Proving the ground-state spin of two tetrahedra that share a corner as the repulsion varies

The seven sites have one orbital each, and the 12 bonds are 1–2–3–4, 5–6–7, 1–3, 1–4, 1–5, 1–6, 1–7, 2–4 and 5–7. The Hamiltonian is H = −Σ tᵢⱼhᵢⱼ + U Σ nᵢ↑nᵢ↓, where hᵢⱼ = Σσ (c†ᵢσ cⱼσ + h.c.) hops along a bond. The hopping tᵢⱼ is −0.5 on 2–3, 2–4, 3–4, 5–6, 5–7 and 6–7, and −1 on the other bonds.

E(S) is the finite model's lowest energy with seven electrons and total spin S. Which spin is lowest at each point of 3 ≤ U ≤ 8?

Lower bounds are rounded down, intervals where the spin is proved are rounded inwards, and those that contain a crossing outwards. Percentages come from the printed intervals.

The one-electron levels are −2, −0.500 (four times), 1 and 3, so seven free electrons leave an open shell, with five in the four orbitals at −0.500. Values on a grid prove nothing in between, but each E is a minimum of functions linear in U, and so is concave. It therefore lies above the chord through any two lower bounds, between their points, and below the straight line ⟨H(U)⟩ of any one trial state, whose slope is that state's number of doubly occupied sites. The lower bounds below come from verified Cholesky factorizations (the numbers of multiplets are 392 for S = 3/2 and 48 for S = 5/2; 1.8 s in all), and the lines from the lowest state at each point, rounded upwards.

U | E(3/2) ≥ | line above E(3/2) | E(5/2) ≥ | line above E(5/2) | other spins ≥
3 | −3.4077 | −5.4197 + 0.6707U | −3.1810 | −4.6271 + 0.4821U | −3.3158
4 | −2.8284 | −4.8185 + 0.4976U | −2.7405 | −4.34 + 0.3999U | −2.6778
5 | −2.3957 | −4.2709 + 0.3751U | −2.3781 | −4.0123 + 0.3269U | −2.2724
5.5 | −2.2203 | −4.0247 + 0.3281U | −2.2228 | −3.844 + 0.2948U | −2.1081
6 | −2.0664 | −3.7975 + 0.2886U | −2.0828 | −3.6775 + 0.2658U | −1.9641
7 | −1.8105 | −3.3968 + 0.2267U | −1.8425 | −3.3591 + 0.2167U | −1.7241
8 | −1.6076 | −3.0598 + 0.1816U | −1.6460 | −3.0691 + 0.1779U | −1.5334

The lines above E(5/2) from U = 7 and 8 meet at U ≈ 7.4742, at a height of −1.7394. The nearest rival chord, under E(3/2), is at −1.7143 there and clears both ends too, so S = 5/2 on that whole interval. Between U = 5 and 5.5, the chord under E(5/2) minus the line −4.2709 + 0.3751U above E(3/2) goes from 0.0173 to −0.01495, which gives S = 3/2 from 5 up to 5.268. Between U = 5.5 and 5, the chord under E(3/2) minus the line −3.844 + 0.2948U above E(5/2) goes from 0.0023 to −0.0257, which gives S = 5/2 from 5.5 down to 5.46. The points were chosen one at a time, each near the middle of a long stretch that was still open. Using every interval's chords and the lines from its two ends, they decide this much:

point added | proved | share of the range left open
3 and 8 | S = 3/2 on (3, 3.29); S = 5/2 on (7.79, 8) | 90%
6 | S = 3/2 on (3, 3.41); S = 5/2 on (5.92, 6.44) and (7.26, 8) | 67%
5 | S = 3/2 on (3, 3.61) and (4.35, 5.21); S = 5/2 on (5.75, 6.44) and (7.26, 8) | 42%
7 | S = 3/2 on (3, 3.61) and (4.35, 5.21); S = 5/2 on (5.75, 8) | 26%
4 | S = 3/2 on (3, 5.21); S = 5/2 on (5.75, 8) | 11%
5.5 | S = 3/2 on (3, 5.34); S = 5/2 on (5.46, 8) | 2.4%

The quartet and the sextet cross somewhere in 5.34 ≤ U ≤ 5.46. At U = 5.5 their lines' slopes are 0.3281 and 0.2948, so raising U favours the sextet.